Low levels of the tanh-regularized Coulomb potential, bounded by tangent power laws

In the continuum in three dimensions, H = −½∇² + V(r) in atomic units, with V(r) = −tanh(2r)/r. A level (n,ℓ) has n radial nodes and angular momentum ℓ. Bound (0,0), (0,1), (1,0), (0,2), (2,0) and (3,0), with errors relative to each level's binding energy.

Bounds are rounded outwards (lower ones down, upper ones up). Errors and gaps come from the printed numbers.

Here V′ = tanh(2r)/r² − (2 − 2 tanh²(2r))/r is positive, and V″ = 4/r² + (8/r − 2/r³) tanh(2r) − 4 tanh²(2r)/r² − 8 tanh³(2r)/r. If V is a convex function of h(r), each tangent c + a h lies below V and bounds every level from below, by min–max. Concavity gives upper bounds. Any contact radius t is valid. The tables round the best t, and give the tangent's a and c, the level in the potential a h, and the bound that results. Errors are measured from the middle of the node count's intervals, in the last table.

For h = −1/r, rV″ + 2V′ = 8 tanh(2r) − 8 tanh³(2r) is positive, so V is convex in h. Then a = −2t + tanh(2t) + 2t tanh²(2t) and c = 2 tanh²(2t) − 2. The Coulomb levels give E ≥ c − 0.5a²/N², with N = n + ℓ + 1. This is best where t³V′ = t(−2t + tanh(2t) + 2t tanh²(2t)) equals N².
level | N | t | a | c | level of a h | lower | error
(0,0) | 1 | 1.13 | 0.8821 | −0.0852 | −0.3891 | −0.475 | 22%
(0,1) | 2 | 4 | 0.999996 | −0.000001 | −0.124999 | −0.12500 | 0.55%
(1,0) | 2 | 4 | 1.000 | −9×10⁻⁷ | −0.1250 | −0.126 | 14%
(0,2) | 3 | 9 | 1.000000 | −2×10⁻¹⁵ | −0.05555556 | −0.0555556 | 0.0034%
(2,0) | 3 | 9 | 1.000 | −2×10⁻¹⁵ | −0.05556 | −0.0556 | 8.8%
(3,0) | 4 | 16 | 1.000 | −1×10⁻²⁷ | −0.03125 | −0.0313 | 6.6%

For h = r², rV″ − V′ = 6/r + (8 − 3/r²) tanh(2r) − 6 tanh²(2r)/r − 8 tanh³(2r) is negative, so V is concave in h. Then a = (−1 + 0.5 tanh(2t)/t + tanh²(2t))/t² and c = 1 − 1.5 tanh(2t)/t − tanh²(2t). The oscillator gives E ≤ c + M√(0.5a), with M = 4n + 2ℓ + 3. This is best where t³V′ = t(−2t + tanh(2t) + 2t tanh²(2t)) equals 0.25M².
level | M | t | a | c | level of a h | upper | error
(0,0) | 3 | 2.3 | 0.04101 | −0.6516 | 0.4296 | −0.222 | 43%
(0,1) | 5 | 6.3 | 0.00199962 | −0.238095 | 0.158099 | −0.079 | 36%
(1,0) | 7 | 12.3 | 0.0002687 | −0.1220 | 0.0811 | −0.040 | 64%
(0,2) | 7 | 12.2 | 0.0002754 | −0.12295 | 0.08214 | −0.0408 | 27%
(2,0) | 11 | 30 | 0.00001852 | −0.05000 | 0.03347 | −0.0165 | 68%
(3,0) | 15 | 56 | 2.847×10⁻⁶ | −0.02679 | 0.01790 | −0.0088 | 70%

A validated node count gives the true levels. They are shown with the gap between the best bounds above, the uncertified mean radius, and the local power 1 + rV″/V′ there:
level | E between | envelope gap | ⟨r⟩ | power
(0,0) | −0.3900 and −0.3899 | 65% | 1.91 | −0.94
(0,1) | −0.124317 and −0.124316 | 37% | 5.04 | −1.00
(1,0) | −0.1104 and −0.1103 | 78% | 6.79 | −1.00
(0,2) | −0.05555373 and −0.05555372 | 27% | 10.5 | −1.00
(2,0) | −0.05112 and −0.05111 | 76% | 14.7 | −1.00
(3,0) | −0.02936 and −0.02935 | 77% | 25.5 | −1.00

Of the five steps between these levels in order of energy, the envelopes prove (0,0) < (0,1). Convexity in −1/r itself (Baumgartner–Grosse–Martin) puts (1,0) above (0,1), in fact by 0.014. Concavity in r² puts (1,0) below (0,2), in fact by 0.055.